Closed-form bounds for a benzenoid C₃₄H₂₀ hydrocarbon of eight rings in the Hubbard model

The molecule is C₃₄H₂₀, with the SMILES c1ccc2cc3cc4c(cc3cc2c1)c1ccc2ccccc2c1c1c2ccccc2ccc41. Its 34 carbons, numbered in that order, have one π orbital each, and the 41 bonds are 1–2–…–14, 15–16–…–34, 1–14, 4–13, 6–11, 8–34, 9–15, 15–24, 18–23, 25–34 and 26–31. The Hamiltonian is H = −t Σ hᵢⱼ + U Σ nᵢ↑nᵢ↓, where hᵢⱼ = Σσ (c†ᵢσ cⱼσ + h.c.) hops along a bond. Here t = 1 and U = 6, so energies are in units of t.

We bracket E₀, the lowest energy of this finite lattice model with 34 π electrons, from the bond graph and its spectrum. Working figures are rounded, while bounds come from interval arithmetic.

Bounds are rounded outwards (lower ones down, upper ones up), and working figures to the nearest. Gaps and percentages come from the printed bounds.

The graph is bipartite, with the 17 atoms 1, 3, 5, 7, 9, 11, 13, 16, 18, 20, 22, 24, 26, 28, 30, 32 and 34 on one sublattice and 17 on the other, so by Lieb's theorem the ground state has spin 0. Its adjacency matrix A has no zero eigenvalues, and the eigenvalues are ±x, where y = x² solves y¹⁷ − 41y¹⁶ + 758y¹⁵ − … − 1600 = 0. So x = 2.62231, 2.39471, 2.26047, 2.11238, 1.80486, 1.70126, 1.48379, 1.41421 (twice), 1.23728, 1.12498, 1.10518, 0.91654, 0.80661, 0.74008, 0.55633 and 0.31265. Dropping the repulsion gives E₀ ≥ −2Σx ≥ −48.016.

At half filling the repulsion equals 3Σ(nᵢ − 1)². Give each atom all of its repulsion and half of each hop. Its d neighbours act as one orbital with hopping √d/2, so that star's lowest energy is 1.5 − √(2.25 + d). With 20 of degree 2 and 14 of degree 3, E₀ ≥ −20×0.5616 − 14×0.7913 = −22.3102.

Langer and Mattis's bound splits H − 51 by spin, into two copies of Tσ + 1.5Σsᵢ(nᵢσ − ½), where Tσ is one spin's hopping and sᵢ = 2nᵢ,−σ − 1 = ±1 is conserved. With s the diagonal matrix of those signs, each is at least −½tr√(A² + 2.25 − 1.5(As + sA)). Changing sign on one sublattice reverses only the last term, so by concavity it can be dropped:
E₀ ≥ 51 − tr√(A² + 2.25) ≈ 51 − 2(3.0210 + 2.8257 + 2.7129 + 2.5908 + 2.3468 + 2.2681 + 2.1099 + 2×2.0616 + 1.9444 + 1.8750 + 1.8632 + 1.7579 + 1.7031 + 1.6726 + 1.5998 + 1.5322) = −20.8932, and the certified bound is E₀ ≥ −20.894.

For upper bounds, let the two spins fill the negative levels of −A with opposite staggered potentials ±Δ. At Δ = 2.6, with ω = √(x² + Δ²), each eigenvalue ±x contributes −x²/ω to the hopping energy and Δ/ω to the total staggered moment.

x | eigenvalues | ω | x²/ω | Δ/ω
2.62231 | 2 | 3.6928 | 1.8621 | 0.7041
2.39471 | 2 | 3.5348 | 1.6223 | 0.7355
2.26047 | 2 | 3.4452 | 1.4831 | 0.7547
2.11238 | 2 | 3.3499 | 1.3320 | 0.7761
1.80486 | 2 | 3.1650 | 1.0292 | 0.8215
1.70126 | 2 | 3.1071 | 0.9315 | 0.8368
1.48379 | 2 | 2.9936 | 0.7354 | 0.8685
1.41421 | 4 | 2.9597 | 0.6757 | 0.8785
1.23728 | 2 | 2.8794 | 0.5317 | 0.9030
1.12498 | 2 | 2.8329 | 0.4467 | 0.9178
1.10518 | 2 | 2.8251 | 0.4323 | 0.9203
0.91654 | 2 | 2.7568 | 0.3047 | 0.9431
0.80661 | 2 | 2.7222 | 0.2390 | 0.9551
0.74008 | 2 | 2.7033 | 0.2026 | 0.9618
0.55633 | 2 | 2.6589 | 0.1164 | 0.9778
0.31265 | 2 | 2.6187 | 0.0373 | 0.9929

The hopping energy is −25.3154, and the moment per atom is m = 0.87212. Each atom's double occupancy is (1 − mᵢ²)/4, and uneven moments only lower the total, so this spin-density wave's repulsion is at most 51(1 − m²) ≈ 12.2097, and E₀ ≤ −13.105. A self-consistent unrestricted determinant reaches −13.131, with |n↑ − n↓| = 0.89 (1, 2, 3, 5, 7, 10, 12, 14, 16, 17, 19, 20, 21, 22, 27, 28, 29, 30, 32, 33), 0.85 (24, 25) and 0.84 (4, 6, 8, 9, 11, 13, 15, 18, 23, 26, 31, 34) on the atoms in brackets.

A product of singlets puts the six-electron ground state on the hexagons {1, 2, 3, 4, 13, 14}, {6, 7, 8, 9, 10, 11}, {15, 16, 17, 18, 23, 24} and {25, 26, 31, 32, 33, 34} (at most −2.6485 each) and the two-electron one on 19–20, 21–22, 27–28 and 29–30 (3 − √13 = −0.6056 each), and leaves one electron on each of atoms 5 and 12. The other 13 bonds average to zero, so E₀ ≤ −13.016.

With the unrestricted determinant, −20.894 ≤ E₀ ≤ −13.131, a gap of 59% of that state's binding energy from separate atoms. Redoing the closed-form constructions at other U, with Δ retuned (to 0, the free determinant, for U ≤ 2), gives:

U | E₀ ≥ | ≤ spin-density wave | ≤ product of singlets | gap to the best of these
0.5 | −44.017 | −43.765 | −36.163 | 0.58%
1 | −40.492 | −39.515 | −32.650 | 2.5%
2 | −34.633 | −31.015 | −26.581 | 12%
4 | −26.330 | −18.772 | −17.988 | 40%
8 | −17.150 | −10.004 | −10.080 | 70%
16 | −9.690 | −5.092 | −5.226 | 85%